Be₂⁷⁺ at a bond length of 6, lowest δu state: finding a lower bound with a short, complete proof

An electron moves around two fixed nuclei on the z axis: A, of charge 4, at z = −3, and B, of charge 4, at z = 3. Its distances are a from A and b from B. E is the lowest level with angular momentum 2 about the z axis that is odd in z. In atomic units, without the constant Coulomb energy between A and B,
  H = −∇²/2 + V, with V = −4/a − 4/b.
A large variational calculation gives a computed E, which guides the searches but is not used in the proofs. The task is to prove a lower bound without a basis set, and to find an upper bound.

The configurations are |a − b| ≤ 6 ≤ a + b. Let c = (a² + b² − 36)/(2ab), the cosine of the angle between the directions to A and B. Also z = (a² − b²)/12. The lowest state is unique and has no nodes beyond those that its symmetry forces, so it is χ times a function of a and b that is symmetric in a and b, where χ = (x + iy)²z. As ∇²χ = 0, ∇²(χf) = χΔf, where Δf = ∇²f + 2∇χ·∇f/χ. Then
  |∇a|² = 1, |∇b|² = 1, ∇a·∇b = c, Δa = 6/(az) + 8/a, Δb = 8/b − 6/(bz).

The local energy of φ = χ exp(−S) is
  W = Hφ/φ = V + ΔS/2 − |∇S|²/2.
For any state ψ of this form, integration by parts gives ⟨ψ|H − W|ψ⟩ = ∫|∇ψ − ψ∇φ/φ|²/2 ≥ 0, so E ≥ inf W (Barta's inequality). Here S must be finite inside the region. It may have cusps, but no kink across a surface, which would add a delta function to W. To be checked by hand, the proof must be short, so allow at most 25 terms in the numerator of W minus a constant, as one fraction in a and b. Limits are for ε → 0⁺. Proved bounds are rounded outwards, the window comes from the printed bounds, and its percentage is rounded up.

A beam search adds simple terms to S one at a time, within that limit, with constants sized from the variational calculation. At each step it keeps up to three forms of S, judged by their gap to the computed E and the length of the numerator, and in all it tries only two. The steps below retrace the winning form, and show in hindsight that all but the last fall short of the final bound. Each new term is compared with others that are picked afterwards, from those that do clearly worse, or from the best few of those that are too long for the search.

Start with S = α(a + b), for which
  W = 3α/(az) − 3α/(bz) + 4(α − 1)/a + 4(α − 1)/b − α² − α²c.
A search over simple configurations finds a few that bound inf W from above.
  At a = 6 + ε, b = ε (at B), εW tends to C₁ = 3α − 4, which must not be negative.
  At a = 1/ε + 3, b = 1/ε + 3 (far away, in the midplane), W tends to W₁ = −2α².
So inf W ≤ W₁ + 2C₁ = −2α² + 6α − 8 = −7/2 − (2α − 3)²/2. Whatever the coefficients, that is at most −3.5.

Some candidates for a term βf, with all the coefficients optimized (computed):
  f | terms in the numerator | best β | inf W
  ln(30 + (a − b)²) | 36 | −2.3 | −1.72
  ab/(a + b) | 22 | 1.2 | −1.70
  ab/(5 + a + b) | 36 | 1.8 | −1.68
The winning form has f = ab/(a + b), for which Δf = −8(9 − a² + ab − b²)/(ab(a + b)), so that S = α(a + b) + βab/(a + b).
The optimum has α ≈ 0.483 and β ≈ 1.20. To leave room to round the coefficients, aim for E ≥ −1.72.

Round the coefficients to fractions one at a time, optimizing the rest again. Repeat with larger denominators, and keep the shortest proof found. With S = 12(a + b)/25 + 6ab/(5(a + b)),
  ∂S/∂a = 12/25 + 6b/(5(a + b)) − 6ab/(5(a + b)²) = 6(2a² + 4ab + 7b²)/(25(a + b)²)
  ∂S/∂b = 12/25 + 6a/(5(a + b)) − 6ab/(5(a + b)²) = 6(7a² + 4ab + 2b²)/(25(a + b)²)
  ΔS = −48(63 − 7a² + ab − 7b²)/(25ab(a + b))
Multiply W + 1.72 by D = 625ab(a + b)⁴, which is positive, one part at a time:
  D(V + 1.72) = −2500a⁵ − 12500a⁴b − 25000a³b² − 25000a²b³ − 12500ab⁴ − 2500b⁵ + 1075a⁵b + 4300a⁴b² + 6450a³b³ + 4300a²b⁴ + 1075ab⁵
  DΔS/2 = −37800a³ − 113400a²b − 113400ab² − 37800b³ + 4200a⁵ + 12000a⁴b + 15000a³b² + 15000a²b³ + 12000ab⁴ + 4200b⁵
  D|∇S|²/2 = 18ab(2a² + 4ab + 7b²)² + 18(2a² + 4ab + 7b²)(7a² + 4ab + 2b²)(−36 + a² + b²) + 18ab(7a² + 4ab + 2b²)²
    = −9072a⁴ − 23328a³b − 44712a²b² − 23328ab³ − 9072b⁴ + 252a⁶ + 1602a⁵b + 2790a⁴b² + 2880a³b³ + 2790a²b⁴ + 1602ab⁵ + 252b⁶
  N = D(W + 1.72) = −37800a³ − 113400a²b − 113400ab² − 37800b³ + 9072a⁴ + 23328a³b + 44712a²b² + 23328ab³ + 9072b⁴ + 1700a⁵ − 500a⁴b − 10000a³b² − 10000a²b³ − 500ab⁴ + 1700b⁵ − 252a⁶ − 527a⁵b + 1510a⁴b² + 3570a³b³ + 1510a²b⁴ − 527ab⁵ − 252b⁶
Using the symmetry, put a = 3 + 3v + w and b = 3 − 3v + w, with 0 ≤ v ≤ 1 and w ≥ 0. Then
  N = 97200 + 3871152w − 291600v² + 4553928w² − 7270560v²w + 2145024w³ + 5248800v⁴ − 6901200v²w² + 524832w⁴ + 2624400v⁴w − 2220480v²w³ + 72976w⁵ + 437400v⁴w² − 239040v²w⁴ + 5032w⁶
Rounding each coefficient down gives N ≥ 10Q, where
  Q = 9720 + 387000w − 29200v² + 455000w² − 728000v²w + 214000w³ + 524000v⁴ − 691000v²w² + 52400w⁴ + 262000v⁴w − 223000v²w³ + 7290w⁵ + 43700v⁴w² − 24000v²w⁴ + 503w⁶
    Its terms come closest to cancelling near v² = 1, w = 1.7, so try simple squares, including some that are small there, and choose among them by linear programming:
    = 1000(25 + 6w)(w² − 3v²)² + 75(800 + 341w)(w − 2v²)² + 240(1 − v²)(6 − 7v²)² + 100w(1 − v²)(2860 + 3513w + 1870w² + 240w³) + 100(1 − v²)²(2 + 1010w + 437w²) + 880 + 1425w³ + 26880v⁴ + 3400w⁴ + 4700v⁴w + 1290w⁵ + 11760v⁶ + 503w⁶
In the final forms, every term is a product of squares and of factors that are nonnegative in the allowed ranges, so W ≥ −1.72 everywhere, and E ≥ −1.72.

For an upper bound, try ψ = χP exp(−S), with S = α(a + b) and P a polynomial. With the parameters optimized (computed), a constant polynomial gives −1.450.
For one more term in it, eight candidates are tried. The best, and a few of those that do clearly worse, would give:
  ab: −1.461
  a³ + b³: −1.502
  (a − b)²: −1.511
  a⁴ + b⁴: −1.509
  a + b: −1.450
Keep (a − b)².

Take S = 6(a + b)/7 and P = 8 + (a − b)². By the variational principle E ≤ ⟨WP² + |∇P|²/2⟩/⟨P²⟩, where ⟨X⟩ is the mean of X with weight |χ|² exp(−2S). Here
  W = V + ΔS/2 − |∇S|²/2 = 18/(7az) − 18/(7bz) − 4/(7a) − 4/(7b) − 36(1 + c)/49
  P² = 64 + 16a² − 32ab + 16b² + a⁴ − 4a³b + 6a²b² − 4ab³ + b⁴
  |∇P|²/2 = 4a² − 8ab + 4b² − 4a²c + 8abc − 4b²c
Put a = 3(λ + μ) and b = 3(λ − μ). The volume element times |χ|² is proportional to λ²μ²(1 − μ²)²(λ² − 1)²(λ² − μ²), with μ from −1 to 1 and λ from 1 to ∞. Every integrand is then a polynomial times exp(−kλ), and the integrals Aₙ of λⁿ exp(−kλ) obey Aₙ = A₀ + nAₙ₋₁/k.
With the exact means, ⟨P²⟩ ≈ 412.34 and ⟨WP² + |∇P|²/2⟩ ≈ −622.65, which proves E ≤ −1.510.

Together, −1.72 ≤ E ≤ −1.510, a window of 0.21. The continuum for this symmetry starts at 0, so the state is bound, and the window is at most 14% of its binding energy.